Forces and potentials from energy bounds for ¹A₁, ³B₂ and ¹B₂ in Li₂H₂⁶⁺ (triangle with a long tail, R = 1.25 bohr)

Two electrons move in the continuum around fixed nuclei: Li(1), Li(2) and H(1) form an equilateral triangle of side R, and H(2) is a distance 2R beyond H(1), on the line from the triangle's centre, where R = 1.25. In atomic units Ĥ = h₁ + h₂ + 1/r₁₂, with h = −∇²/2 − 3/r_Li(1) − 3/r_Li(2) − 1/r_H(1) − 1/r_H(2). Energies omit the nuclear repulsion, 2·3/1.25 + 9/1.25 + 1/2.5 + 2·3/3.637 ≈ 14.050. The point group is C2v, with Li(1) at (0, 0.63, −0.58), Li(2) at (0, −0.63, −0.58), H(1) at (0, 0, 0.50) and H(2) at (0, 0, 3.00). In each of the sectors ¹A₁ (totally symmetric), ³B₂ (transforming like y) and ¹B₂, the levels are E₀ ≤ E₁ ≤ …, with each multiplet counted once. What does an enclosure of E₀ prove about the exact state?

Bounds are rounded outwards (lower ones and ρ down, upper ones up), and the factor 2λ + 2c − s is rounded up. Relative widths come from the printed numbers.

Certified lower bounds on the levels of h include −8.521 (1a₁), −7.361 (1b₂), −4.803 (2a₁) and −3.190 (2b₂). Their sums bound the levels of Ĥ, as the repulsion is positive. Bazley's projection, 1/r₁₂ ≥ (Q r₁₂ Q)⁻¹ with Q spanned by the pairs of 35 orbitals, restores part of it:

sector | some low configurations without repulsion | Bazley's E₀ ≥ | Bazley's E₁ ≥
¹A₁ | (1a₁)² −17.042, (1b₂)² −14.722, 1a₁ 2a₁ −13.324 | −15.836 | −13.445
³B₂ | 1a₁ 1b₂ −15.882, 1b₂ 2a₁ −12.164, 1a₁ 2b₂ −11.711 | −15.071 | −11.411
¹B₂ | 1a₁ 1b₂ −15.882, 1b₂ 2a₁ −12.164, 1a₁ 2b₂ −11.711 | −14.249 | −11.399

A normalized ψ of K correlated Gaussians has λ = ⟨Ĥ⟩ and r = (Ĥ − λ)ψ. Even with half its kinetic energy, h is certified to stay above −14.3. So with T the electrons' kinetic energy and any s > 0, Ĥ + c ≥ (T + s)/2 for c = 28.6 + s/2. Given ρ ≤ E₁ and μ ≥ ⟨r|(Ĥ + c)⁻¹|r⟩, the weighted Temple inequality bounds λ − E₀ by ε = μ(ρ + c)/(ρ − λ). Where Bazley's bound on E₀ is closer, ε is the distance to that. The part χ of ψ orthogonal to the exact state lies above ρ and has ⟨χ|Ĥ − E₀|χ⟩ ≤ ε, so ‖χ‖² ≤ b = ε/(ρ − λ) and ⟨χ|T|χ⟩ ≤ τ = 2ε + (2λ + 2c − s)b. By hydrogen's inequality ⟨χ|1/r|χ⟩ ≤ ‖χ‖‖∇χ‖, its 1/r₁₂ is at most √(bτ), and its Σ1/r over both electrons twice that. For an operator A ≥ 0, √⟨A⟩ obeys the triangle inequality, so the exact mean lies between the two values (√⟨ψ|A|ψ⟩ ± √⟨χ|A|χ⟩)², once the larger is divided by 1 − b. Each step is rounded outwards, with μ covering the rounding of λ, and each ± has one more unit in its last digit for the rounding of the root before it.

¹A₁ has ρ = −13.445, s = 5 and c = 31.1. Some smaller bases give:

K | λ | μ | ε | b | τ | √(T in ψ) ± √τ | exact T
32 | −15.7682 | 0.00168 | 0.0128 | 0.00551 | 0.168 | 2.759 ± 0.411 | [5.5, 10.2]
64 | −15.76884 | 0.000180 | 0.00137 | 0.000590 | 0.0179 | 2.759 ± 0.135 | [6.8, 8.4]
128 | −15.768909 | 1.73×10⁻⁵ | 0.000132 | 5.69×10⁻⁵ | 0.00173 | 2.7594 ± 0.0417 | [7.38, 7.85]

At K = 256 (120 s), λ = −15.7689146 and μ = 2.66×10⁻⁶. Rounding up, ε = 0.0000203, b = 0.0000203/2.3239146 = 8.74×10⁻⁶, τ = 2·0.0000203 + 25.67·8.74×10⁻⁶ = 0.000265 and √(bτ) = 4.82×10⁻⁵.

A | mean in ψ | its root ± √(bound in χ) | exact mean | relative width
T | 7.61419 | 2.7594 ± 0.0164 | [7.52, 7.71] | 2.5%
1/r₁₂ | 1.123863 | 1.06012 ± 0.00696 | [1.109, 1.139] | 2.7%
Σ1/r_Li(1) | 3.699210 | 1.92333 ± 0.00983 | [3.661, 3.738] | 2.1%
Σ1/r_H(1) | 1.751701 | 1.32352 ± 0.00983 | [1.725, 1.778] | 3.0%
Σ1/r_H(2) | 0.560001 | 0.74833 ± 0.00983 | [0.545, 0.575] | 5.4%

³B₂ has ρ = −11.411, s = 5 and c = 31.1. Some smaller bases give:

K | λ | μ | ε | b | τ | √(T in ψ) ± √τ | exact T
32 | −15.04267 | 0.000679 | 0.00369 | 0.00102 | 0.0351 | 3.121 ± 0.189 | [8.5, 11.0]
64 | −15.042915 | 6.74×10⁻⁵ | 0.000366 | 0.000101 | 0.00348 | 3.1205 ± 0.0591 | [9.37, 10.12]
128 | −15.0429373 | 7.57×10⁻⁶ | 0.0000411 | 1.14×10⁻⁵ | 0.000392 | 3.1205 ± 0.0199 | [9.61, 9.87]

At K = 256 (110 s), λ = −15.04293971 and μ = 1.36×10⁻⁶. Rounding up, ε = 0.00000738, b = 0.00000738/3.63193971 = 2.04×10⁻⁶, τ = 2·0.00000738 + 27.12·2.04×10⁻⁶ = 7.01×10⁻⁵ and √(bτ) = 1.20×10⁻⁵.

A | mean in ψ | its root ± √(bound in χ) | exact mean | relative width
T | 9.737796 | 3.12054 ± 0.00839 | [9.68, 9.80] | 1.2%
1/r₁₂ | 0.807736 | 0.89874 ± 0.00348 | [0.801, 0.815] | 1.7%
Σ1/r_Li(1) | 3.895546 | 1.97371 ± 0.00491 | [3.876, 3.915] | 1.0%
Σ1/r_H(1) | 1.659755 | 1.28831 ± 0.00491 | [1.647, 1.673] | 1.6%
Σ1/r_H(2) | 0.555441 | 0.74528 ± 0.00491 | [0.548, 0.563] | 2.7%

¹B₂ has ρ = −11.399, s = 5 and c = 31.1. Some smaller bases give:

K | λ | μ | ε | b | τ | √(T in ψ) ± √τ | exact T
32 | −14.0723 | 0.00160 | 0.0118 | 0.00442 | 0.153 | 2.899 ± 0.393 | [6.2, 10.9]
64 | −14.07291 | 0.000183 | 0.00135 | 0.000505 | 0.0174 | 2.899 ± 0.133 | [7.6, 9.2]
128 | −14.072985 | 1.63×10⁻⁵ | 0.000121 | 4.53×10⁻⁵ | 0.00156 | 2.8992 ± 0.0396 | [8.17, 8.64]

At K = 256 (110 s), λ = −14.0729908 and μ = 2.63×10⁻⁶. Rounding up, ε = 0.0000194, b = 0.0000194/2.6739908 = 7.26×10⁻⁶, τ = 2·0.0000194 + 29.06·7.26×10⁻⁶ = 0.000250 and √(bτ) = 4.27×10⁻⁵.

A | mean in ψ | its root ± √(bound in χ) | exact mean | relative width
T | 8.40539 | 2.8992 ± 0.0160 | [8.31, 8.50] | 2.3%
1/r₁₂ | 1.653961 | 1.28606 ± 0.00655 | [1.637, 1.671] | 2.1%
Σ1/r_Li(1) | 3.646410 | 1.90956 ± 0.00926 | [3.611, 3.682] | 1.9%
Σ1/r_H(1) | 1.695690 | 1.30219 ± 0.00926 | [1.671, 1.720] | 2.9%
Σ1/r_H(2) | 0.558189 | 0.74712 ± 0.00926 | [0.544, 0.573] | 5.2%

The total energy E is E₀ ∈ [λ − ε, λ] plus the centres' own [14.0498, 14.0499]. The virial theorem gives the force on a uniform stretch, −R dE/dR = E + ⟨T⟩:

state | E | E + ⟨T⟩ | dE/dR | the frame tends to
¹A₁ | [−1.7192, −1.7190] | [5.8008, 5.9910] | [−4.80, −4.64] | expand
³B₂ | [−0.9932, −0.9930] | [8.6868, 8.8070] | [−7.046, −6.949] | expand
¹B₂ | [−0.0233, −0.0230] | [8.2867, 8.4770] | [−6.79, −6.62] | expand

The exact means are ordered (with overlapping ones in braces) as follows.
T: ¹A₁ < ¹B₂ < ³B₂
1/r₁₂: ³B₂ < ¹A₁ < ¹B₂
Σ1/r_Li(1): {¹B₂, ¹A₁} < ³B₂
Σ1/r_H(1): {³B₂, ¹B₂} < ¹A₁
Σ1/r_H(2): {¹B₂, ¹A₁, ³B₂}